A correlation in the five-colouring problem on the edge-decorated honeycomb lattice

The infinite edge-decorated honeycomb lattice has sites A to E in each cell (x,y). The bonds are A–B, A–C, A–E(0,−1), B–D(−1,0), C–D, D–E and their translates, where a bare letter means cell 0. Each site has one of the colours a, b, c, d, e, and δᵢⱼ is 1 for equal colours and 0 otherwise. The Boltzmann weight has a factor (1 − δᵢⱼ) for each bond. Bound ⟨δᵢⱼ⟩ on sites B and C, averaged over the lattice's symmetries, in any periodic Gibbs state.

Bounds are rounded outwards (lower ones down, upper ones up), and the gaps between them come from the printed numbers.

Averaging over lattice symmetries and permuting the colours keeps a state Gibbs. In a Gibbs state any finite set of free sites has Boltzmann probabilities given its boundary (the Dobrushin–Lanford–Ruelle equations), but the boundary's distribution is unknown. So any quantity's average lies between its least and greatest conditional mean, and terms that average to zero by symmetry may be added to it first. The tables give these conditional means, with one boundary state for each distinct row of means, and in each ⟨X⟩ is the wanted average. Boundary states that break an exclusion, or leave the free sites no allowed state, cannot occur and are left out.

Let site 0 = A be free, with the boundary 1 = B, 2 = C, 3 = E(0,−1). Take X = (δ₁₂ + δ₁₃ + δ₂₃)/3.
boundary | odds a:b:c:d:e | X
aaa | 0:1:1:1:1 | 1
aab | 0:0:1:1:1 | 1/3
abc | 0:0:0:1:1 | 0
X is least at abc, so ⟨X⟩ ≥ 0. X is greatest at aaa, so ⟨X⟩ ≤ 1.

Let sites 0 = A and 1 = B be free, with the boundary 2 = C, 3 = E(0,−1), 4 = D(−1,0). Take X = (δ₁₂ + δ₁₃)/2 and Y = δ₂₃. By symmetry ⟨X⟩ = ⟨Y⟩.
boundary | X | Y | X − (1/7)(X − Y) | X + (1/86)(X − Y)
aaa | 0 | 1 | 1/7 | −0.012
aab | 4/13 | 1 | 0.407 | 0.300
aba | 1/6 | 0 | 1/7 | 0.169
abc | 3/10 | 0 | 0.257 | 261/860
X − (1/7)(X − Y) is least at aaa and aba, so ⟨X⟩ ≥ 1/7. X + (1/86)(X − Y) is greatest at abc, so ⟨X⟩ ≤ 261/860.

Let sites 0 = A, 1 = B and 2 = C be free, with the boundary 3 = E(0,−1), 4 = D(−1,0), 5 = D. Take X = δ₁₂ and Y = (δ₁₃ + δ₂₃)/2. By symmetry ⟨X⟩ = ⟨Y⟩.
boundary | X | Y | X + (1/17)(X − Y) | X − (1/7)(X − Y)
aaa | 1/3 | 0 | 0.353 | 0.286
aab | 3/13 | 2/13 | 0.235 | 0.220
abb | 13/43 | 13/43 | 0.302 | 13/43
abc | 5/21 | 13/42 | 167/714 | 0.248
X + (1/17)(X − Y) is least at abc, so ⟨X⟩ ≥ 167/714. X − (1/7)(X − Y) is greatest at abb, so ⟨X⟩ ≤ 13/43.

Using every such identity gives a linear program for the boundary states' probabilities. Each row below adds one set of free sites, which replaces any that it contains. Gaps are relative to |⟨δᵢⱼ⟩ − 1/5|, the distance from random states, which is 0.0510 at the last row's midpoint.
region added | unknowns | ⟨δᵢⱼ⟩ ≥ | ⟨δᵢⱼ⟩ ≤ | gap | time
each single site | 5 | 0.000 | 1.000 | 1961% | 0.01 s
A, B | 4 | 0.142 | 0.303 | 316% | <0.01 s
A, B, C | 4 | 0.234 | 0.303 | 135% | <0.01 s
D(−1,0), A, B | 13 | 0.234 | 0.303 | 135% | 0.01 s
E(0,−1), A, B, C | 12 | 0.234 | 0.303 | 135% | 0.01 s
C(−1,0), D(−1,0), E(−1,0), A, B | 11 | 0.241 | 0.254 | 25% | 0.06 s
C(−1,0), D(−1,0), E(−1,0), A, B, C | 15 | 0.2481 | 0.2539 | 11% | 1 s

In row 6, the range is [0.234, 0.261] from one region and its own symmetries alone, the same with identities between single sites and [0.241, 0.254] with those between pairs. The largest shifts, in total variation, that each neighbour alone can cause in a site's distribution sum to as much as 3×1/2 = 1.50, so Dobrushin's criterion does not apply.